Temple's bound by hand for the lowest S level of charges −3, −1, +12 with masses 3, 2, ∞

Particles 1, 2 and 3 have charges −3, −1, +12 and masses 3, 2, ∞, and move in continuous space. With ħ = 1,
H = p₁²/6 + p₂²/4 − 36/r₁ − 12/r₂ + 3/r₁₂,
where r₁ and r₂ are measured from particle 3.
The S sector has L = 0 and even parity. Its continuum starts at E∞ = −1944, the 1s energy of the pair (1, 3). Enclose its lowest level E₁ with a single exponential, relative to the binding energy B = E∞ − E₁.

Bounds are rounded outwards (lower ones down, upper ones up). Gaps and the final percentages come from the printed numbers.

The next level. Removing the positive term 3/r₁₂ lowers the first levels to −2088 (1s1s), −1980 (1s2s) and −1960 (1s3s). On 1s1s and 1s2s, r₁₂ has the matrix D ≈ [0.06446, −0.02288; −0.02288, 0.2505], and by Cauchy–Schwarz 1/r₁₂ is at least the operator that is D⁻¹ on them and 0 elsewhere (Bazley's projection). Adding 3D⁻¹ to their energies gives [−2039.900, 4.393; 4.393, −1967.623], with eigenvalues −2040.17 and −1967.36. 1s3s and the higher states stay put, so, rounding down, E₂ ≥ −1967.4. With no level in between, (H − E₁)(H + 1967.4) ≥ 0, which is Temple's E₁ ≥ ⟨H⟩ − σ²/(−1967.4 − ⟨H⟩) for a state with ⟨H⟩ < −1967.4 and variance σ².

An uncorrelated function. Take φ = exp(−108r₁ − 19.5r₂), with θᵢ the angle at particle i:
Hφ/φ ≈ −2039.06 − 2.25/r₂ + 3/r₁₂.
Here ⟨1/r₂⟩ = 19.5 and ⟨1/r₁₂⟩ ≈ 18.66, so ⟨H⟩ ≈ −2039.06 − 43.88 + 55.98 = −2026.96, which rounds up to −2026.9. Also ⟨1/r₁₂²⟩ ≈ 651.6, ⟨1/r₂²⟩ = 760.5 and ⟨1/(r₂r₁₂)⟩ ≈ 594.9. The covariances of 1/r₂ and 1/r₁₂ are
[380.3, 231.0; 231.0, 303.4].
Weighted by the coefficients in Hφ/φ, the diagonal gives 1925 + 2731 and the cross terms −3119, so σ² ≈ 1540. Subtracting 1540/59.5 gives −2052.8 ≤ E₁ ≤ −2026.9.

A correlated function. Take φ = exp(−108r₁ − 21r₂ + r₁₂):
Hφ/φ = −6164/3 − 1.5/r₂ + 13/(6r₁₂) + 36 cos θ₁ + 10.5 cos θ₂.
Here ⟨1/r₂⟩ ≈ 20.04506, ⟨1/r₁₂⟩ ≈ 19.05369, ⟨cos θ₁⟩ ≈ 0.1856824 and ⟨cos θ₂⟩ ≈ 0.9549378, so ⟨H⟩ ≈ −2054.6667 − 30.0676 + 41.2830 + 6.6846 + 10.0268 = −2026.7399, which rounds up to −2026.73. The covariances of 1/r₂, 1/r₁₂, cos θ₁ and cos θ₂ are
[405, 240, 2.22, −1.40; 240, 313, −0.231, −1.19; 2.22, −0.231, 0.324, −0.0110; −1.40, −1.19, −0.0110, 0.0164].
Weighted by the coefficients in Hφ/φ, the diagonal gives 911.3 + 1469.4 + 419.9 + 1.8 and the cross terms −1854.2, so σ² ≈ 948. Subtracting 948/59.33 gives −2042.8 ≤ E₁ ≤ −2026.73.

For scale, a separate calculation with 111 Hylleraas terms gives −2027.3378 ≤ E₁ ≤ −2027.3317, whose upper end gives B ≈ 83.3. These are several choices of exp(−αr₁ − βr₂ + γr₁₂), some tuned on a coarse grid:
choice | α, β, γ | E₁ ≤ | σ² | E₁ ≥ | gap/B
hydrogenic | 108, 24, 0 | −2020.3 | 3874 | −2093.6 | 0.88
tuned for ⟨H⟩ at γ = 0 | 108, 18.5, 0 | −2027.1 | 1570 | −2053.4 | 0.32
tuned for Temple at γ = 0 | 108, 19.5, 0 | −2026.9 | 1540 | −2052.8 | 0.31
tuned for ⟨H⟩ | 108, 19, 0.5 | −2027.2 | 1150 | −2046.5 | 0.23
tuned for Temple | 108, 21, 1 | −2026.73 | 948 | −2042.8 | 0.19
exact cusps | 108, 24, 3.6 | −2024.7 | 5286 | −2117.0 | 1.1

One more term, ψ = (1 + t f) exp(−108r₁ − 21r₂ + r₁₂), with t chosen for the lower bound:
f | t | E₁ ≤ | σ² | E₁ ≥ | gap/B
r₁₂² | −2.8 | −2026.4 | 841 | −2040.7 | 0.17
r₁r₂ cos θ₃ | 7.3 | −2026.79 | 762 | −2039.7 | 0.15
r₂² | 26 | −2025.91 | 819 | −2040.0 | 0.17
The table leaves out f = r₁₂, (r₁ − r₂)², r₁r₂, r₁, r₂ and (r₁₂ − r₂), each of which removes under 3% of the lower bound's error. For f = r₁r₂ cos θ₃, in Lehmann's form, E₁ ≥ −1967.4 + ‖(H + 1967.4)ψ‖²/⟨ψ|H + 1967.4|ψ⟩ ≈ −1967.4 − (4469 − 48.80t + 3.321t²)/(59.34 + 0.01589t − 0.001271t²), which at t = 7.3 is at least −2039.7.

Measured from −2027.3317, that function's upper bound is 0.65% of B higher and its lower bound 15% lower, against 73% without repulsion. Bazley's small matrix itself gives E₁ ≥ −2040.2, which is 15% lower.